Bounds on the barrier to linearity of H₂S⁺

H₂S⁺ lies in the yz plane, with z pointing from S along the bisector of its two equal bonds. The geometries, and the symmetries whose lowest states are wanted, are (each labelled in its own group):
∠HSH | S–H | state | configuration
93° | 1.37 Å | ²B₁ in C₂v | 4a₁² 2b₂² 5a₁² 2b₁¹
160° | 1.38 Å | ²B₁ in C₂v | 4a₁² 2b₂² 5a₁² 2b₁¹
180° | 1.37 Å | ²B₃u in D₂h | 3ag² 2b₂u² 2b₁u² 2b₃u¹

At each geometry Ĥ is the Coulomb Hamiltonian of 7 electrons (10 more are frozen) in 6 orbitals: the highest occupied orbitals of restricted Hartree–Fock in cc-pVTZ, and the virtual combinations that complete the STO-3G space by largest overlap. Its rounded integrals define a finite-basis problem, not the continuum one. Bound the energy differences, in mEh, from k Lanczos steps on each Hartree–Fock (HF) determinant. Bounds are rounded outwards. Widths are taken from the printed bounds; other table entries, intermediate steps and diagnostics use unrounded values.

As exceptions, Ritz differences, bounds on differences and percentages based on them come from bounds that are already rounded. The percentage after “at least” is rounded down.

Count each spectrum from its own HF energy (−398.368 Eh at 93°), so that the first Lanczos element is a₁ = 0. Later diagonal elements are a_k, and off-diagonal ones b_k. β is the second level rounded down, proved by an untimed Cholesky factorization of the whole matrix with its lowest state lifted. Percentages are the largest uncertified weights of excitations.
∠HSH | HF energy | states | second level | β | largest part of b₁² | b₁ | a₂ | b₂
93° | 0 | 49 | 68% 2b₂ → 3b₂ | 460 | 22% 2b₂ 5a₁ → 3b₂ 6a₁ | 219.03 | 1420.67 | 448.69
160° | 93.4459 | 49 | 92% 5a₁ → 6a₁ | 207 | 22% 4a₁ 2b₂ → 6a₁ 3b₂ | 211.32 | 1405.64 | 521.78
180° | 115.17642 | 27 | 77% 2b₁u² → 4ag² | 560 | 29% 3ag 2b₂u → 4ag 3b₂u | 201.76 | 1462.44 | 535.27

The lowest Ritz value U is an upper bound, and Temple's U − σ²/(β − U) a lower one. Lehmann's, the best from the same moments, is the lowest level after adding the diagonal element that makes β an eigenvalue. Take k = 2. At 93°, U = 1420.67/2 − √(1420.67²/4 + 219.03²) ≈ −33.00, with the residual σ = 448.69×33.00/√(219.03² + 33.00²) = 66.85, so Temple gives −33.00 − 66.85²/493.00 ≈ −42.1. Lehmann's extra element is 460 + 448.69²/(1420.67 − 460 + 219.03²/460) = 649.0, which gives −41.1. At 180°, U = 1462.44/2 − √(1462.44²/4 + 201.76²) ≈ −27.32, with the residual σ = 535.27×27.32/√(201.76² + 27.32²) = 71.82, so Temple gives −27.32 − 71.82²/587.32 ≈ −36.2. Lehmann's extra element is 560 + 535.27²/(1462.44 − 560 + 201.76²/560) = 853.8, which gives −34.7.

To enclose the difference between 180° and 93° (uncertified, 119.6), start from that of the HF energies, add a bound on the first one's correlation energy, and subtract the opposite bound on the second's. The correlation energies shown use Lehmann's bound:
k | ms | correlation, 93° | correlation, 180° | Ritz difference (no bound) | Temple | Lehmann | width/difference
1 | 0.4 | [−104.3, 0] | [−72.7, 0] | 115.2 | [42.4, 219.5] | [42.4, 219.5] | 1.5
2 | 0.7 | [−41.1, −33.0] | [−34.7, −27.3] | 120.9 | [111.9, 130.0] | [113.4, 129.0] | 0.13
3 | 1 | [−36.4, −35.2] | [−32.2, −30.4] | 119.98 | [117.0, 121.5] | [118.1, 121.2] | 0.026
4 | 1 | [−35.92, −35.64] | [−31.53, −31.30] | 119.52 | [119.19, 119.96] | [119.28, 119.80] | 0.0043
6 | 2 | [−35.858, −35.848] | [−31.416, −31.411] | 119.61 | [119.606, 119.637] | [119.608, 119.624] | 0.00013

Against the uncertified −35.856 and −31.414, the printed upper bounds at k = 4 are off by 0.216 and 0.114, which cancel to 0.102 in their difference. In the enclosure they add, along with Lehmann's 0.064 and 0.116, to 0.51 before its own rounding. The first row to prove that 180° lies above 93° is k = 1. Correlation within this space raises the difference by at least 3.8%.

∠HSH | largest weights (uncertified) | correlation, k = 6 | above 93° | kJ/mol | CCSD(T), kJ/mol
93° | 97% ROHF | [−35.858, −35.848] | 0 | 0 | 0
160° | 97% ROHF | [−35.76, −35.63] | [93.533, 93.674] | [245.57, 245.95] | 227
180° | 97% ROHF and 1.1% 2b₂u² → 4ag² | [−31.416, −31.411] | [119.608, 119.624] | [314.03, 314.08] | 278.1

No other symmetry of the same spin in this space falls below these bounds. So in this model any path from 93° through the 180° geometry climbs at least 314.03 kJ/mol; other paths are not bounded. The last column, uncertified, correlates the valence electrons in all of cc-pVTZ. It puts 180° 11% below the middle of its interval, an effect of the small space that the bounds do not cover.